Quantum bond vibrations in a C₂₆H₁₆ skeleton with six six-membered rings

In a Su–Schrieffer–Heeger model without Coulomb terms, 26 π electrons in all, each of spin ½, move on 26 carbon atoms, bonded along 1–2–3–4–5–6–7–8–9–10–11–12–13–14–15–16–17–18–1, 4–17, 5–14, 6–11, 9–22–21–20–19–10, 20–26–25–24–23–21. The one-electron matrix h has −t on each of the 31 bonds, and each t is the coordinate of its own untruncated oscillator, with the potential (t − 1)²/κ and the quantum ω. In units of an unstrained bond's hopping, κ = 1 and ω = 0.05. Enclose the ground energy E, counted from the free oscillators' zero-point energy.

Bounds are rounded outwards (lower ones down, upper ones up), and both terms of a bond's energy are rounded so as to lower it. The tables' gaps come from the printed numbers.

At t = 1, det(x + h) = (x − 1)(x + 1)(x²⁴ − 30x²² + 389x²⁰ − 2873x¹⁸ + 13411x¹⁶ − 41500x¹⁴ + 86797x¹² − 122666x¹⁰ + 115011x⁸ − 68752x⁶ + 24413x⁴ − 4531x² + 324). The occupied Hückel levels are −2.556, −2.363, −2.093, −1.820, −1.534, −1.503, −1.299, −1.271, −1.086, −1.000, −0.737, −0.612, −0.419, which before rounding give −36.588. A Lewis structure that doubles 1–18, 2–3, 4–17, 5–14, 6–11, 7–8, 9–22, 10–19, 12–13, 15–16, 20–26, 21–23, 24–25, at t = 2, gives E ≤ −13·3 = −39.

At any geometry the electrons' energy is at least −tr|X|, with X = h − μ, and tr|X| ≤ tr(A + XA⁻¹X)/2 for every matrix A > 0. That is quadratic in the t's, so H lies above a set of softened harmonic oscillators. For μ = 0 and a diagonal A, each atom adds −A/2. A bond gains −ct², with c the mean of 1/A on its two atoms, and its ground energy is −c/(1 − κc) + (ω/2)(√(1 − κc) − 1).
A = 2.6, as in McClelland's bound, gives E ≥ −26·1.3 − 31(0.625 + 0.0054) = −53.3424. Better, take A = 2.4 on the 16 atoms with two bonds and 2.8 on the ten atoms with three bonds:
nine bonds of type 2–2: c = 5/12, 1 − κc = 7/12, energy −0.7143 − 0.006
14 bonds of type 2–3: c = 65/168, 1 − κc = 103/168, energy −0.6311 − 0.0055
eight bonds of type 3–3: c = 5/14, 1 − κc = 9/14, energy −0.5556 − 0.005
So E ≥ −(16·2.4 + 10·2.8)/2 − 9·0.7203 − 14·0.6366 − 8·0.5606 = −53.0799.

From above, relaxing the bonds to t = 1 + κp, with p the bond order, moves the levels to −3.98, −3.72, −3.32, −2.92, −2.48, −2.42, −2.11, −2.03, −1.73, −1.55, −1.27, −1.08, −0.82, at an elastic cost of 11.192. From the unrounded levels, that determinant gives E ≤ −47.703, and mixing in states with one phonon and one electron–hole pair gives E ≤ −47.765 (80 ms). The unrounded levels' HOMO–LUMO gap goes from 0.839 to 1.643. The tables give upper minus lower bound relative to the upper bound's gain over Hückel, here 11.177. The choice A = |X|, with μ at the Fermi level, makes the inequality exact at one geometry. At the relaxed one its diagonal is 2.21, 2.20, 2.16, 2.45, 2.39, 2.42, 2.16, 2.14, 2.47, 2.45, 2.41, 2.17, 2.14, 2.46, 2.16, 2.15, 2.47, 2.15, 2.05, 2.48, 2.49, 2.04, 2.14, 2.20, 2.20, 2.14. The first two rows are worked above, and each later bound is a separate certificate with a full matrix A.
A | E ≥ | gap
a number | −53.3424 | 50%
by number of bonds | −53.0799 | 48%
|X| with every t ≈ 1.59 | −48.407 | 5.7%
|X| at the relaxed geometry | −47.957 | 1.7%
optimized (20 ms) | −47.955 | 1.7%

At the relaxed geometry the comparison potential touches the true one and is convex, so for classical nuclei that geometry is the global minimum (to 10⁻⁶ in energy). The optimized A leaves frequencies of 0.54 to 0.80 times ω. Against the determinant it loses 0.252, 0.60% of that in the potential's minimum and 99.40% in zero-point energy, while the phonon admixture gains 0.062. Uncertified:
bonds | Hückel p | relaxed t | mean t in the lower bound
1–2 | 0.62 | 1.59 | 1.59
1–18, 2–3 | 0.71 | 1.73 | 1.73
3–4 | 0.58 | 1.57 | 1.57
4–5 | 0.48 | 1.44 | 1.44
4–17 | 0.54 | 1.58 | 1.57
5–6 | 0.51 | 1.51 | 1.51
5–14 | 0.56 | 1.61 | 1.60
6–7 | 0.51 | 1.44 | 1.45
6–11 | 0.57 | 1.62 | 1.61
7–8 | 0.77 | 1.83 | 1.82
8–9 | 0.50 | 1.43 | 1.44
9–10 | 0.50 | 1.50 | 1.50
9–22 | 0.62 | 1.66 | 1.65
10–11 | 0.46 | 1.41 | 1.41
10–19 | 0.64 | 1.67 | 1.66
11–12 | 0.56 | 1.54 | 1.54
12–13 | 0.73 | 1.76 | 1.75
13–14 | 0.54 | 1.53 | 1.52
14–15 | 0.52 | 1.46 | 1.47
15–16 | 0.77 | 1.81 | 1.81
16–17 | 0.51 | 1.46 | 1.46
17–18 | 0.57 | 1.56 | 1.56
19–20, 21–22 | 0.59 | 1.59 | 1.59
20–21 | 0.49 | 1.52 | 1.52
20–26, 21–23 | 0.54 | 1.50 | 1.50
23–24, 25–26 | 0.73 | 1.78 | 1.77
24–25 | 0.59 | 1.53 | 1.53

one change | range of relaxed t | E ≥, relaxed A | E ≥, optimized A | E ≤ | gap
ω = 0.03 | as above | −47.856 | −47.855 | −47.741 | 1.0%
ω = 0.3 | as above | −49.219 | −49.169 | −48.031 | 9.9%
ω = 0.5 | as above | −50.229 | −50.098 | −48.205 | 16%
ω = 1 | as above | −52.754 | −52.294 | −48.553 | 31%
κ = 0.1 | 1.05 to 1.08 | −37.727 | −37.727 | −37.702 | 2.2%
κ = 0.2 | 1.09 to 1.16 | −38.864 | −38.864 | −38.817 | 2.1%
κ = 0.3 | 1.13 to 1.24 | −40.001 | −40.001 | −39.932 | 2.1%
κ = 1.2 | 1.48 to 2.01 | −50.234 | −50.232 | −50.014 | 1.6%
κ = 1.5 | 1.57 to 2.29 | −53.658 | −53.655 | −53.398 | 1.5%